Boundary terms in a cluster bound for the t–J model on a two-dimensional net with triangles, pentagons and four sites per cell at n = 5/8

Spin-½ electrons move on an infinite two-dimensional lattice with sites A, B, C and D in each cell, and the operators c are projected so that no site is doubly occupied. Each cell's bonds, with the far end's cell offset in brackets, are of five types:
  α: A–B
  β: A–C, B–C
  γ: C–D, C–D(0,1)
  δ: C–D(1,0)
  ζ: D–D(0,1)
Coordination numbers are 2 for A and B, and 5 for C and D.

  H = Σ_bonds [−t T_ij + J(S_i·S_j − (1/4) n_i n_j)],

with T_ij = Σ_σ (c†_iσ c_jσ + h.c.), n_i = n_i↑ + n_i↓ and S_i the spin at i. Here t = 1 and J = 1.5. There are n = 5/8 electrons per site, or 5/2 per cell, and e is the ground-state energy per site.

Take the cluster C01 A10 B10 C10 D10 D11, with sites numbered 1 to 6 in that order. Sites are named by position, so B10 is site B of cell (1,0). Which equalities between the means of equivalent operators raise its lower bound on e most, starting from equal weights?

Bounds are rounded outwards (lower ones down, upper ones up). Gaps and percentages come from the printed numbers.

Averaging a ground state over the lattice's symmetries keeps its energy and gives equivalent terms equal means. The equivalent sites are A ~ B. So if a cluster operator h has the same total coefficient, for each type of term, as one cell of H − μ Σ n_i, then 4e − 2.5μ = ⟨h⟩, which is at least the lowest level λ of h over all sectors of particle number and Sᶻ. Each bound has its own best μ, and a cluster's means refer to a mixture of the lowest states of h with the right density. The cluster has the bonds α 23, β 24 34, γ 45 46, δ 16, ζ 56. Equal weights give
  h = −(T_16 + T_23 + T_24 + T_34 + T_45 + T_46 + T_56) + 1.5(S_1·S_6 + S_2·S_3 + S_2·S_4 + S_3·S_4 + S_4·S_5 + S_4·S_6 + S_5·S_6) − 0.375(n_1 n_6 + n_2 n_3 + n_2 n_4 + n_3 n_4 + n_4 n_5 + n_4 n_6 + n_5 n_6) − μ[(n_2 + n_3) + 0.5(n_1 + n_4 + n_5 + n_6)],
and e ≥ −1.6256 at μ ≈ −1.23. The largest sector has 90 states. Some of the means that should agree are (uncertified)
  T_45 0.440, T_46 0.303;
  S_4·S_5 −0.120, S_4·S_6 −0.082;
  n_4 n_5 0.392, n_4 n_6 0.494;
  n_1 0.634, n_4 0.719;
  n_5 0.602, n_6 0.720.

Upper bounds come from trial states. Uncorrelated sites, filled at random, have energy −525/2048. A Fermi sea with one fixed spin direction on each site in a doubled cell (a net spin of 0.04 per site, densities that differ by up to 0.41 on equivalent sites) gives e ≤ −0.9521. Separate strips holding 13/14 of the bonds, in matrix-product states of bond dimension 120, give e ≤ −1.3266. A gap is the distance from a lower bound to −1.3266, relative to the energy −525/2048 + 1.3266 ≈ 1.0703 gained over the uncorrelated sites.

If operators F and G are equivalent in the lattice, a multiple of F − G may be added to h, and the best one forces ⟨F⟩ = ⟨G⟩. Below, operators are averaged over the permutations generated by (2 3). We write S_ij = ½ c†_i σ c_j + h.c. (σ being the Pauli matrices). For the five types of operator whose means disagree most, among simple ones on up to three orbitals, imposing just the most violated relation gives
  T_25 − T_26, with mean 0.201: e ≥ −1.6201;
  n_6 T_25 − n_5 T_26, with mean 0.188: e ≥ −1.6203;
  n_6 T_45 − n_5 T_46, with mean 0.145: e ≥ −1.6196;
  n_4 T_25 − n_4 T_26, with mean 0.143: e ≥ −1.6215;
  T_45 − T_46, with mean 0.137: e ≥ −1.6201.
Each step below makes such trials and keeps the best, reoptimizing all coefficients. An arrow is a translation, and ~ another symmetry.
step | F | G | their sites | ⟨F⟩, ⟨G⟩ before | both after | lower bound | its rise as a share of the starting gap
1 | n_6 T_45 | n_5 T_46 | D11 C10 D10 ~ D10 C10 D11 | 0.365, 0.220 | 0.281 | −1.6196 | 2.0%
2 | n_4 | n_1 | C10 → C01 | 0.723, 0.569 | 0.697 | −1.6148 | 1.6%
3 | n_5 S_4·S_6 | n_6 S_4·S_5 | D10 C10 D11 ~ D11 C10 D10 | 0.021, −0.027 | −0.0002 | −1.6115 | 1.1%
4 | n_6 T_24 | n_5 T_24 | D11 A10 C10 ~ D10 A10 C10 | 0.384, 0.342 | 0.367 | −1.6101 | 0.5%
5 | S_6·S_24 | S_5·S_24 | D11 A10 C10 ~ D10 A10 C10 | −0.028, −0.044 | −0.035 | −1.6092 | 0.3%
6 | n_6 T_23 | n_5 T_23 | D11 A10 B10 ~ D10 A10 B10 | 0.474, 0.464 | 0.469 | −1.6091 | 0.03%
7 | S_4·S_6 | S_4·S_5 | C10 D11 ~ C10 D10 | −0.092, −0.097 | −0.094 | −1.6090 | 0.03%

Steps 1, 3, 4, 5 and 6 bring in operators that h did not contain. Rounded to three decimals, the final certificate, at μ = −1.294, adds to h
  0.273(n_6 T_45 − n_5 T_46) + 0.33(n_4 − n_1) + 0.129(n_5 S_4·S_6 − n_6 S_4·S_5) + 0.255(n_6 T_24 − n_5 T_24) + 0.323(S_6·S_24 − S_5·S_24) + 0.124(n_6 T_23 − n_5 T_23) + 0.179(S_4·S_6 − S_4·S_5).
With 0, 1, 2, … electrons the lowest levels are about 0.00, −1.75, −3.08, −3.201, −3.201, −2.65, −0.61. The proved minimum gives e ≥ [−3.2010 − 1.294 × 2.5]/4 = −1.6090.

Optimizing the weights of H's terms imposes 5 relations and gives −1.6092. Whole families add to that:
family | more relations | lower bound | share of that gap closed
+ S_k·S_ij | 7 | −1.6089 | 0.1%
+ n_k S_i·S_j | 7 | −1.6090 | 0.1%
+ n_k T_ij | 7 | −1.6090 | 0.1%
+ the families on up to two orbitals together | 3 | −1.6091 | 0.04%
+ the families on up to three orbitals together | 26 | −1.6088 | 0.1%
The single families' largest mismatches at the optimized weights are S_4·S_26 −0.108 against S_4·S_25 −0.117; n_4 S_2·S_6 0.025 against n_4 S_2·S_5 0.022; n_6 T_25 0.050 against n_5 T_26 0.033.
The families T_ij, S_i·S_j, n_k n_i n_j and n_i n_j, with five relations in all, gain next to nothing alone and have no row. The last row took 0.1 s from a warm start, and the seven chosen relations reach 99% of its gain over their starting point.

The gap 0.2822 of the best bound splits among the terms of H by the difference of their uncertified means:
term | coefficient per site | mean in the bound | in the best trial state | part of the gap
T_ij on α bonds | −0.25 | 0.7190 | 0.7382 | −0.0048
S_i·S_j on α bonds | 0.375 | −0.1684 | −0.1367 | 0.0119
T_ij on γ bonds | −0.5 | 0.3817 | 0.3240 | 0.0289
S_i·S_j on γ bonds | 0.75 | −0.0943 | −0.0880 | 0.0047
n_i n_j on γ bonds | −0.1875 | 0.4106 | 0.4662 | −0.0104
T_ij on δ bonds | −0.25 | 0.5595 | 0.1573 | 0.1006
S_i·S_j on δ bonds | 0.375 | −0.1830 | −0.0274 | 0.0584
n_i n_j on δ bonds | −3/32 | 0.3696 | 0.4773 | −0.0101
T_ij on ζ bonds | −0.25 | 0.6401 | 0.3047 | 0.0839
S_i·S_j on ζ bonds | 0.375 | −0.2439 | −0.1688 | 0.0282
n_i n_j on ζ bonds | −3/32 | 0.3252 | 0.5007 | −0.0165
Four smaller terms, not listed, make up 0.0075. These approximate parts add up to 0.2823.

Result: −1.6088 ≤ e ≤ −1.3266, a gap of 26%. The lower bound comes from adding the families on up to three orbitals together, by a separate certificate that is not shown. The best mean-field energy found, −0.9521, is too high by 0.3745 to 0.6567.